Rotating before bounding: eight Majorana fermions with eight couplings

The γᵢ are Hermitian, with γᵢγⱼ + γⱼγᵢ = 2δᵢⱼ, and act on 16 states, of both fermion parities. A string is a Hermitian product such as iγ₁γ₂, and squares to 1. Enclose the lowest eigenvalue E₀ of
  (a) H = −γ₁γ₂γ₃γ₇ − γ₁γ₂γ₄γ₆ + γ₁γ₂γ₇γ₈ + γ₁γ₅γ₆γ₈ + γ₁γ₅γ₇γ₈ − γ₂γ₄γ₅γ₆ + γ₂γ₄γ₅γ₈ − γ₂γ₅γ₆γ₈
  (b) H = 2γ₁γ₂γ₃γ₇ + γ₁γ₂γ₄γ₆ + γ₁γ₂γ₇γ₈ + γ₁γ₅γ₆γ₈ − 2γ₁γ₅γ₇γ₈ − γ₂γ₄γ₅γ₆ − 3γ₂γ₄γ₅γ₈ − γ₂γ₅γ₆γ₈

Bounds, including intermediate ones, are rounded outwards (lower ones down, upper ones up). Percentages come from the rounded numbers as printed.

(a) A sum Σ aP of mutually anticommuting strings squares to Σ a², so it is at least −√(Σ a²). Splitting the terms into such groups,
  −γ₂γ₄γ₅γ₆ − γ₁γ₂γ₃γ₇ + γ₂γ₄γ₅γ₈ − γ₂γ₅γ₆γ₈ ≥ −√(1 + 1 + 1 + 1) = −2
  γ₁γ₂γ₇γ₈ + γ₁γ₅γ₇γ₈ ≥ −√(1 + 1) = −√2
  −γ₁γ₂γ₄γ₆ + γ₁γ₅γ₆γ₈ ≥ −2 (term by term)
and E₀ ≥ −4 − √2 ≥ −5.4143.

A unitary U = exp(iθG/2) keeps the spectrum but changes this bound, so G and θ can be chosen to improve it. A string P that anticommutes with G becomes U†PU = cP + i·sPG, where c = cos θ and s = sin θ. G = iγ₂γ₅ with c = 0.6, s = 0.8 sends
  −γ₁γ₂γ₃γ₇ → −0.6γ₁γ₂γ₃γ₇ − 0.8γ₁γ₃γ₅γ₇, −γ₁γ₂γ₄γ₆ → −0.6γ₁γ₂γ₄γ₆ − 0.8γ₁γ₄γ₅γ₆, γ₁γ₂γ₇γ₈ → 0.6γ₁γ₂γ₇γ₈ − 0.8γ₁γ₅γ₇γ₈, γ₁γ₅γ₆γ₈ → 0.6γ₁γ₅γ₆γ₈ + 0.8γ₁γ₂γ₆γ₈, γ₁γ₅γ₇γ₈ → 0.6γ₁γ₅γ₇γ₈ + 0.8γ₁γ₂γ₇γ₈
and gives H′ = −0.6γ₁γ₂γ₃γ₇ − 0.8γ₁γ₃γ₅γ₇ − 0.6γ₁γ₂γ₄γ₆ − 0.8γ₁γ₄γ₅γ₆ + 1.4γ₁γ₂γ₇γ₈ − 0.2γ₁γ₅γ₇γ₈ + 0.6γ₁γ₅γ₆γ₈ + 0.8γ₁γ₂γ₆γ₈ − γ₂γ₄γ₅γ₆ + γ₂γ₄γ₅γ₈ − γ₂γ₅γ₆γ₈.

Grouping again,
  −0.6γ₁γ₂γ₄γ₆ − 0.8γ₁γ₄γ₅γ₆ ≥ −1
  −γ₂γ₄γ₅γ₆ − 0.6γ₁γ₂γ₃γ₇ − 0.8γ₁γ₃γ₅γ₇ + γ₂γ₄γ₅γ₈ − γ₂γ₅γ₆γ₈ ≥ −2
  0.8γ₁γ₂γ₆γ₈ + 1.4γ₁γ₂γ₇γ₈ ≥ −1.613
  0.6γ₁γ₅γ₆γ₈ − 0.2γ₁γ₅γ₇γ₈ ≥ −0.633
so E₀ ≥ −5.246.

For an upper bound, use the original H and start from the uniform mixture with γ₂γ₄γ₅γ₈ = γ₁γ₅γ₆γ₈ = γ₁γ₂γ₇γ₈ = −1. Apply U in turn for
  G = iγ₁γ₂, c₁ = 15/17, s₁ = −8/17
  G = iγ₆γ₇, c₂ = 12/13, s₂ = 5/13
  G = iγ₁γ₃γ₄γ₅γ₇γ₈, c₃ = 24/25, s₃ = 7/25
Only products of the fixed strings have nonzero means in the starting state, so ⟨γ₁γ₂γ₃γ₇⟩ = c₁s₃ = 21/85, ⟨γ₁γ₂γ₄γ₆⟩ = c₂ = 12/13, ⟨γ₁γ₂γ₇γ₈⟩ = −c₂c₃ = −288/325, ⟨γ₁γ₅γ₆γ₈⟩ = −c₁c₂c₃ = −864/1105, ⟨γ₁γ₅γ₇γ₈⟩ = −c₁s₂ = −75/221, ⟨γ₂γ₄γ₅γ₆⟩ = −s₁s₂ = 40/221, ⟨γ₂γ₄γ₅γ₈⟩ = −c₁c₃ = −72/85, ⟨γ₂γ₅γ₆γ₈⟩ = −s₁c₂ = 96/221. This gives ⟨H⟩ = −21/85 − 12/13 − 288/325 − 864/1105 − 75/221 − 40/221 − 72/85 − 96/221 = −4.64.

Hence −5.246 ≤ E₀ ≤ −4.64, a gap of 13% of the trial energy's depth below the spectrum's mean (at 0). Numerically (uncertified) E₀ ≈ −4.6664, so the lower bound has 96% of the slack.

(b) Grouping the terms,
  −γ₂γ₄γ₅γ₆ + 2γ₁γ₂γ₃γ₇ − 3γ₂γ₄γ₅γ₈ − γ₂γ₅γ₆γ₈ ≥ −√(1 + 4 + 9 + 1) = −√15
  γ₁γ₂γ₇γ₈ − 2γ₁γ₅γ₇γ₈ ≥ −√(1 + 4) = −√5
  γ₁γ₂γ₄γ₆ + γ₁γ₅γ₆γ₈ ≥ −2 (term by term)
and E₀ ≥ −2 − √5 − √15 ≥ −8.1091.

G = iγ₂γ₄γ₅γ₆γ₇γ₈ with c = 0.96, s = 0.28 sends
  γ₁γ₂γ₄γ₆ → 0.96γ₁γ₂γ₄γ₆ − 0.28γ₁γ₅γ₇γ₈, γ₁γ₂γ₇γ₈ → 0.96γ₁γ₂γ₇γ₈ + 0.28γ₁γ₄γ₅γ₆, γ₁γ₅γ₆γ₈ → 0.96γ₁γ₅γ₆γ₈ − 0.28γ₁γ₂γ₄γ₇, −2γ₁γ₅γ₇γ₈ → −1.92γ₁γ₅γ₇γ₈ − 0.56γ₁γ₂γ₄γ₆
and gives H′ = 2γ₁γ₂γ₃γ₇ + 0.4γ₁γ₂γ₄γ₆ − 2.2γ₁γ₅γ₇γ₈ + 0.96γ₁γ₂γ₇γ₈ + 0.28γ₁γ₄γ₅γ₆ + 0.96γ₁γ₅γ₆γ₈ − 0.28γ₁γ₂γ₄γ₇ − γ₂γ₄γ₅γ₆ − 3γ₂γ₄γ₅γ₈ − γ₂γ₅γ₆γ₈.
G = iγ₃γ₈ with c = 0.96, s = −0.28 sends
  2γ₁γ₂γ₃γ₇ → 1.92γ₁γ₂γ₃γ₇ − 0.56γ₁γ₂γ₇γ₈, −2.2γ₁γ₅γ₇γ₈ → −2.112γ₁γ₅γ₇γ₈ + 0.616γ₁γ₃γ₅γ₇, 0.96γ₁γ₂γ₇γ₈ → 0.9216γ₁γ₂γ₇γ₈ + 0.2688γ₁γ₂γ₃γ₇, 0.96γ₁γ₅γ₆γ₈ → 0.9216γ₁γ₅γ₆γ₈ − 0.2688γ₁γ₃γ₅γ₆, −3γ₂γ₄γ₅γ₈ → −2.88γ₂γ₄γ₅γ₈ + 0.84γ₂γ₃γ₄γ₅, −γ₂γ₅γ₆γ₈ → −0.96γ₂γ₅γ₆γ₈ + 0.28γ₂γ₃γ₅γ₆
and gives H″ = 2.1888γ₁γ₂γ₃γ₇ + 0.3616γ₁γ₂γ₇γ₈ + 0.4γ₁γ₂γ₄γ₆ − 2.112γ₁γ₅γ₇γ₈ + 0.616γ₁γ₃γ₅γ₇ + 0.28γ₁γ₄γ₅γ₆ + 0.9216γ₁γ₅γ₆γ₈ − 0.2688γ₁γ₃γ₅γ₆ − 0.28γ₁γ₂γ₄γ₇ − γ₂γ₄γ₅γ₆ − 2.88γ₂γ₄γ₅γ₈ + 0.84γ₂γ₃γ₄γ₅ − 0.96γ₂γ₅γ₆γ₈ + 0.28γ₂γ₃γ₅γ₆.

Grouping again,
  0.84γ₂γ₃γ₄γ₅ + 0.9216γ₁γ₅γ₆γ₈ − 2.112γ₁γ₅γ₇γ₈ ≥ −2.453
  0.4γ₁γ₂γ₄γ₆ + 0.28γ₁γ₄γ₅γ₆ ≥ −0.489
  −0.2688γ₁γ₃γ₅γ₆ + 0.28γ₂γ₃γ₅γ₆ − 0.28γ₁γ₂γ₄γ₇ + 0.3616γ₁γ₂γ₇γ₈ ≥ −0.6
  −γ₂γ₄γ₅γ₆ + 2.1888γ₁γ₂γ₃γ₇ + 0.616γ₁γ₃γ₅γ₇ − 2.88γ₂γ₄γ₅γ₈ − 0.96γ₂γ₅γ₆γ₈ ≥ −3.923
so E₀ ≥ −7.465.

For an upper bound, use the original H and start from the uniform mixture with γ₂γ₄γ₅γ₈ = γ₁γ₅γ₇γ₈ = 1. Apply U in turn for
  G = iγ₆γ₇, c₁ = 21/29, s₁ = 20/29
  G = iγ₁γ₃γ₄γ₅γ₇γ₈, c₂ = 15/17, s₂ = 8/17
  G = iγ₄γ₆, c₃ = 24/25, s₃ = −7/25
  G = iγ₆γ₈, c₄ = 40/41, s₄ = −9/41
Then ⟨γ₁γ₂γ₃γ₇⟩ = −s₂ = −8/17, ⟨γ₁γ₂γ₄γ₆⟩ = −s₁c₄ = −800/1189, ⟨γ₁γ₂γ₇γ₈⟩ = −c₁c₂s₃s₄ = −3969/101065, ⟨γ₁γ₅γ₆γ₈⟩ = −s₁c₂c₃ = −288/493, ⟨γ₁γ₅γ₇γ₈⟩ = c₁c₄ = 840/1189, ⟨γ₂γ₄γ₅γ₆⟩ = −c₂c₃s₄ = 648/3485, ⟨γ₂γ₄γ₅γ₈⟩ = c₂c₃c₄ = 576/697, ⟨γ₂γ₅γ₆γ₈⟩ = −c₂s₃ = 21/85. This gives ⟨H⟩ = 2·(−8/17) − 800/1189 − 3969/101065 − 288/493 − 2·(840/1189) − 648/3485 − 3·(576/697) − 21/85 ≤ −6.5626.

Hence −7.465 ≤ E₀ ≤ −6.5626, a gap of 14% of the trial energy's depth below the spectrum's mean (at 0). Numerically E₀ ≈ −7.2144, so the upper bound has 72% of the slack.